Ground-state bootstrap of an anharmonic well in a magnetic field

A spinless particle of unit mass and charge moves in ℝ², with ħ = 1, in a uniform field B = 2 across the plane. H = ½(p − A)² + V, with A = ½B(−y, x) and
  V = (x² − 1)² + 3y² + x²y².
Bound the ground energy E₀ on both sides.

Bounds, including those on trial energies, are rounded outwards (lower ones down, upper ones up). Widths, growth factors and percentages come from the printed numbers, and keep two significant digits.

Expanded,
  H = 0.5p_x² + 0.5p_y² − xp_y + yp_x + x⁴ + x²y² − 1.5x² + 3.5y² + 1.
Means are averaged over the symmetries (x, y) → (−x, −y); y → −y with complex conjugation. The equations of motion are
  i[H, x] = p_x + y
  i[H, y] = p_y − x
  i[H, p_x] = p_y − 4x³ − 2xy² + 3x
  i[H, p_y] = −p_x − 2x²y − 7y
and stationarity gives
  O = xy: ⟨xp_y⟩ + ⟨yp_x⟩ − ⟨x²⟩ + ⟨y²⟩ = 0
  O = xp_x: ⟨p_x²⟩ + ⟨xp_y⟩ + ⟨yp_x⟩ − 4⟨x⁴⟩ − 2⟨x²y²⟩ + 3⟨x²⟩ = 0
  O = yp_y: ⟨p_y²⟩ − ⟨xp_y⟩ − ⟨yp_x⟩ − 2⟨x²y²⟩ − 7⟨y²⟩ = 0
No operator lowers the ground energy, so ⟨O†[H, O]⟩ ≥ 0:
  O = x − iy: −⟨xp_y⟩ + ⟨yp_x⟩ + ⟨x²⟩ + ⟨y²⟩ + 1 ≥ 0
  O = p_x + ip_y: −⟨p_x²⟩ − ⟨p_y²⟩ + 4⟨x³p_y⟩ − 2⟨x²yp_x⟩ + 2⟨xy²p_y⟩ − 3⟨xp_y⟩ − 7⟨yp_x⟩ + 7⟨x²⟩ + ⟨y²⟩ + 2 ≥ 0
  O = p_x − ip_y: ⟨p_x²⟩ + ⟨p_y²⟩ − 4⟨x³p_y⟩ + 2⟨x²yp_x⟩ − 2⟨xy²p_y⟩ + 3⟨xp_y⟩ + 7⟨yp_x⟩ + 7⟨x²⟩ + ⟨y²⟩ + 2 ≥ 0
  O = p_x − ix: −⟨p_x²⟩ + ⟨xp_y⟩ − ⟨yp_x⟩ − 4⟨x⁴⟩ − 2⟨x²y²⟩ + 9⟨x²⟩ + ⟨y²⟩ − 1 ≥ 0
  O = p_y − iy: −⟨p_y²⟩ + ⟨xp_y⟩ − ⟨yp_x⟩ − 2⟨x²y²⟩ + ⟨x²⟩ − 7⟨y²⟩ + 4 ≥ 0
Products of x and p are Weyl-ordered.

The lowest Landau level and V ≥ 0 give E₀ ≥ 1. With mixed moments, H equals 1.6 + x²y² + Σ v†Gv, where the positive pivots of G's Gaussian elimination show that it is a sum of squares:
  v = (x², 1), G = [1, −1.0425; −1.0425, 1.127], pivots ≈ 1.0, 0.040
    v†Gv = x⁴ − 2.085x² + 1.127
  v = (p_y, ip_x, iy, x), G = [0.5, −0.286, −1.28, −0.5; −0.286, 0.5, 0.5, 0.447; −1.28, 0.5, 3.5, 1.17; −0.5, 0.447, 1.17, 0.585], pivots ≈ 0.50, 0.34, 0.063, 0.0079
    v†Gv = 0.5p_x² + 0.5p_y² − xp_y + yp_x + 0.585x² + 3.5y² − 1.727
So E₀ ≥ 1.6.

By themselves, squares O†O with O above weight 2 add nothing, since their leading terms can't cancel. They count in the rows that impose both ⟨O†O⟩ ≥ 0 and ⟨O†[H, O]⟩ ≥ 0. The weights are 1 for x and y and 2 for each momentum. The table has the least and greatest ⟨H⟩ that the constraints allow, for all O up to a weight, from exactly checked semidefinite duals. The width between them is relative to E₀ − min V ≈ 2.46.

constraints | free moments | lower | upper | width | seconds
squares only | 9 | 1.65 | none | — | 0.04
both, weight 2 | 7 | 1.65 | 2.71 | 0.43 | 0.06
both, weight 3 | 15 | 2.432 | 2.63 | 0.080 | 0.08
both, weight 4 | 24 | 2.458013 | 2.45886 | 3.4×10⁻⁴ | 0.2
both, weight 5 | 39 | 2.45807408 | 2.45807483 | 3.0×10⁻⁷ | 1

A trial state with 46 oscillator states a mode gives E₀ ≤ 2.45807422. With constraints left out at weight 4, each bound's distance from the opposite end of the best interval, [2.45807408, 2.45807422], grows by the factor in brackets:

restriction | lower | upper
momenta appear in no product | 2.414 (×720) | 2.65 (×240)
no product of two momenta | 2.4565 (×26) | 2.515 (×72)
no O above weight 2 mixes variables | 2.447 (×180) | 2.548 (×110)
⟨O†[H, O]⟩ ≥ 0 only to weight 3, stationarity kept | 2.432 (×430) | 2.63 (×220)
⟨O†O⟩ only to weight 3 | 2.45723 (×14) | 2.543 (×110)

With ⟨H⟩ at most the trial state's energy, the constraints bound other means, beside uncertified values.

mean of | certified at weight 4 | an optimum with squares only
L = xp_y − yp_x | [0.19302, 0.19396] | 0.63
x² + y² | [0.68103, 0.68183] | 1.21
x² − y² | [0.35214, 0.35297] | 0.87
(x² + y²)² | [0.8473, 0.8487] | not fixed

The trial states (x + iy)ᵐ exp(−(x² + y²)/4v) have energies
  m = 0: 0.25/v + 1 + 2v + 4v² ≤ 2.750 at v = 0.25
  m = 1: 0.5/v + 4v + 12v² ≤ 3.729 at v = 0.23
At B = 0, weight 4 and a trial state put the ground energy in [2.19959, 2.19974], so the diamagnetic shift is in [0.258334, 0.258485]. Keeping the zero-field state adds B²⟨x² + y²⟩/8 ≈ 0.360, which is 39% above the shift's upper bound. In other fields, at weight 4:

B | E₀ | ⟨xp_y − yp_x⟩
1 | [2.2671, 2.2700] | [0.0873, 0.0905]
3 | [2.7444, 2.7457] | [0.3302, 0.3326]
4 | [3.0959, 3.1003] | [0.518, 0.532]